Bosons at fillings 1, 2 and 6 of the lowest Landau level, with softened Coulomb repulsion and a contact force

Spinless bosons on the infinite plane are confined to the lowest Landau level, with ν particles per flux quantum. Lengths are in magnetic lengths. The Coulomb law is softened over a length 0.6. The pair potential is v(r) = 2 × 1/√(r² + 0.36), with transform v̂(k) = 2 × 2π exp(−0.6k)/k. A contact force adds the pseudopotential V₀ = 1. We bound ε, the least interaction energy per particle less the uniform mean field, in this projected model.

Bounds are rounded outwards: lower ones and their terms down, and upper ones (the trial states' energies) up. Gaps and percentages come from the printed numbers.

The guiding centres Rⱼ have a structure factor s = ⟨|Σⱼ exp(ik·Rⱼ)|²⟩/N ≥ 0, averaged over angles and without the mean density's peak. Write x = k² and [f] = ∫s f exp(−x/2) dx. A particle has on average aₘ = 2ν − 2(−1)ᵐ + [Lₘ] ≥ 0 partners of relative angular momentum m, with Laguerre's Lₘ(x). The statistics make aₘ = 0 for odd m. With U = 1 + v̂/(4π), ε = ε₀ + [U]/2, where ε₀ = −½∫U exp(−x/2) dx = −1.824, rounded down. Since s ≥ 0, any W ≤ U has [W] ≤ [U]. A certificate is a W whose moment the constraints bound from below. Interval arithmetic proves each inequality for all x > 0.

ν = 1.
W = −0.194L₁ + 0.026L₃ = −0.168 + 0.116x + 0.078x²/2 − 0.026x³/6 ≤ U

x | 0.5 | 1 | 2 | 4 | 7.4 | 10 | 15
U | 1.925 | 1.549 | 1.303 | 1.151 | 1.072 | 1.047 | 1.025
W | −0.101 | −0.017 | 0.185 | 0.643 | 1.070 | 0.559 | −4.278

So [W] = 0.336 + 0.336ν, and ε ≥ −1.824 + 0.336 = −1.488.

ν = 2. Use the same certificate.

So [W] = 0.336 + 0.336ν, and ε ≥ −1.824 + 0.504 = −1.320.

ν = 6. Use the same certificate.

So [W] = 0.336 + 0.336ν, and ε ≥ −1.824 + 1.176 = −0.648.

From above, a condensate with one vortex in each cell of area 2π has ε = νΣU(G²) exp(−G²/2), over nonzero reciprocal vectors. The triangular lattice's first shells, of six each, have G² = 4π/√3 times 1, 3 and 4, where U = 1.074, 1.013 and 1.007. The table sums all shells, unrounded.

State | ν = 1 | ν = 2 | ν = 6
triangular vortex lattice | 0.18 | 0.35 | 1.03
square vortex lattice | 0.20 | 0.40 | 1.18

Optimized lower bounds follow, first from the pair constraints up to a given m, and last with one group of them left out.

Constraints | ν = 1 | ν = 2 | ν = 6 | Time
s ≥ 0 alone | −1.83 | −1.83 | −1.83 | –
m ≤ 1 | −1.83 | −1.83 | −1.83 | 0.02 s
m ≤ 3 | −1.49 | −1.32 | −0.65 | 0.04 s
m ≤ 5 | −1.45 | −1.28 | −0.60 | 0.05 s
m ≤ 7 | −1.45 | −1.28 | −0.60 | 0.05 s
m ≤ 11 | −1.44 | −1.27 | −0.59 | 0.07 s
m ≤ 15 | −1.44 | −1.27 | −0.59 | 0.1 s
m ≤ 19 | −1.44 | −1.27 | −0.59 | 0.1 s
m ≤ 19 without the statistics' zeros | −1.83 | −1.83 | −1.83 | –
m ≤ 19 without aₘ ≥ 0 | −1.49 | −1.31 | −0.63 | –

With gaps relative to |ε₀|:
At ν = 1, −1.44 ≤ ε ≤ 0.18 (89%).
At ν = 2, −1.27 ≤ ε ≤ 0.35 (89%).
At ν = 6, −0.59 ≤ ε ≤ 1.03 (89%).

The first amplitudes at the relaxations' optima are uncertified, and 0 means under 0.0005.

m | 0 | 2 | 4 | 6
pseudopotential Vₘ | 2.30 | 0.646 | 0.479 | 0.397
ν = 1: aₘ with pair constraints | 0.72 | 7.38 | 0 | 4.36
in the best trial state | 2.32 | 6.13 | 0 | 8.57
ν = 2: aₘ with pair constraints | 3.03 | 13.55 | 0 | 12.36
in the best trial state | 4.64 | 12.26 | 0 | 17.14
ν = 6: aₘ with pair constraints | 12.30 | 38.12 | 0 | 46.07
in the best trial state | 13.92 | 36.79 | 0 | 51.43